A moment hierarchy for Fe₁₁Mn as a ring of 12

Sites 1…11 are Fe³⁺ (s = 5/2); site 12 is Mn²⁺ (s = 5/2). H = Σ J Sᵢ·Sⱼ over 12 bonds (model values, cm⁻¹):
J = 20 on 1–2, 2–3, 3–4, 4–5, 5–6, 6–7, 7–8, 8–9, 9–10, 10–11
J = 10 on 1–12, 11–12
It has 2.2×10⁹ states and 2 site symmetries. Enclose its ground-state energy E₀.

Bounds are rounded outwards (lower ones down, upper ones up). Gaps and percentages come from the printed bounds.

Luttinger–Tisza. As a matrix, J + diag(μ) ⪰ 0 for μ = 30 on {1,11}, 40 on {2…10} and 20 on {12}. Then H + ½Σ μSᵢ² is a sum of squares, and E₀ ≥ −½Σ μ s(s+1) = −½(2×30×8.75 + 9×40×8.75 + 20×8.75) ≥ −1925.0. With s² instead, unentangled states have ⟨H⟩ ≥ −1375.0.

Or split H into solvable pieces and their symmetry images, and add up the minima. S(A) sums the spins on the sites A:
  20 S₂·S(1,3) ≥ −20×(5/2)×(5 + 1) = −300; likewise S₁₀·S(9,11)
  20 S₄·S(3,5) ≥ −20×(5/2)×(5 + 1) = −300; likewise S₈·S(7,9)
  20 S₆·S(5,7) ≥ −20×(5/2)×(5 + 1) = −300
  10 S₁₂·S(1,11) ≥ −10×(5/2)×(5 + 1) = −150
So E₀ ≥ −2×300 − 2×300 − 300 − 150 = −1650. Luttinger–Tisza's optimum would make 20 S₂·S(1,3) ≈ −350, below its minimum.

Matrix-product states of spin 0 keeping 10, 30 and 100 multiplets (3 s) certify E₀ ≤ −1589.3, −1590.70 and −1590.71. From below, minimize ⟨H⟩ over moments that obey ⟨O†O⟩ ≥ 0 for O in a growing span of operators, and two commutator conditions that any ground state meets. Quadratics are Sᵢ·Sⱼ, Sᵢ×Sⱼ and the symmetric traceless tensors SᵢᵃSⱼᵇ (also with i = j). Gaps are relative to the best trial energy, −1590.71:
  the identity and the 12 spins, which is Luttinger–Tisza with the best μ (36 moments, <0.1 s): E₀ ≥ −1925.0, gap 21%
  + quadratics on the 12 bonds (226 moments, 0.1 s): E₀ ≥ −1604.9, gap 0.89%
  + quadratics on 24 pairs within distance 2 (513 moments, 0.4 s): E₀ ≥ −1602.0, gap 0.71%
  + quadratics on all 66 pairs (1167 moments, 4 s): E₀ ≥ −1596.1, gap 0.34%
  + ⟨[H, Sᵢ·Sⱼ×Sₖ]⟩ = 0 (1167 moments, 5 s): E₀ ≥ −1595.7, gap 0.31%
  + ⟨[O†, [H, O]]⟩ ≥ 0 (1167 moments, 14 s): E₀ ≥ −1594.2, gap 0.22%
  + Sᵢ(Sⱼ·Sₖ) and Sᵢ·Sⱼ×Sₖ on connected sites (2029 moments, 18 s): E₀ ≥ −1591.51, gap 0.050%
So −132.626 ≤ E₀/12 ≤ −132.559. Entanglement gains at least −1375 + 1590.71 = 215.71 cm⁻¹, and the enclosure's width, 0.8, is 0.37% of that.

The quadratics gain 328.9 in reaching −1596.1. That bound falls to −1614.3 (6% of the gain lost) without Sᵢ·Sⱼ, falls to −1815.8 (67% of the gain lost) without Sᵢ×Sⱼ and barely changes without the tensors.

Uncertified mean ⟨Sᵢ·Sⱼ⟩ in the last relaxation (trial state in brackets), for 20 of the 66 pairs:
  distance 1: −7.42 (−7.42) on 2 pairs like 1–2, −7.05 (−7.04) on 2 pairs like 1–12, −7.18 (−7.17) on 2 pairs like 2–3, −7.23 (−7.23) on 2 pairs like 3–4, −7.21 (−7.21) on 2 pairs like 4–5, −7.22 (−7.22) on 2 pairs like 5–6
  distance 2: 5.79 (5.80) on 2 pairs like 1–3
  distance 3: −5.40 (−5.42) on 2 pairs like 1–4
  distance 4: 4.98 (5.01) on 2 pairs like 1–5
  distance 5: −4.83 (−4.87) on 2 pairs like 1–6
The pieces' gap of 3.7% arises as the trial state's unrounded correlations give 20 S₂·S(1,3) ≈ −291.9 against −300, 20 S₄·S(3,5) ≈ −289 against −300, 20 S₆·S(5,7) ≈ −289 against −300 and 10 S₁₂·S(1,11) ≈ −140.7 against −150.

With ⟨H⟩ at most the trial energy, quadratics and commutators certify that in any ground state ⟨Sᵢ·Sⱼ⟩, averaged over the 2 pairs like 1–12, is in [−7.15, −6.83], below the unentangled limit −6.25. Likewise S(S+1) ≤ 1.3, so the total spin is 0. As no loop is frustrated, Lieb–Mattis agrees.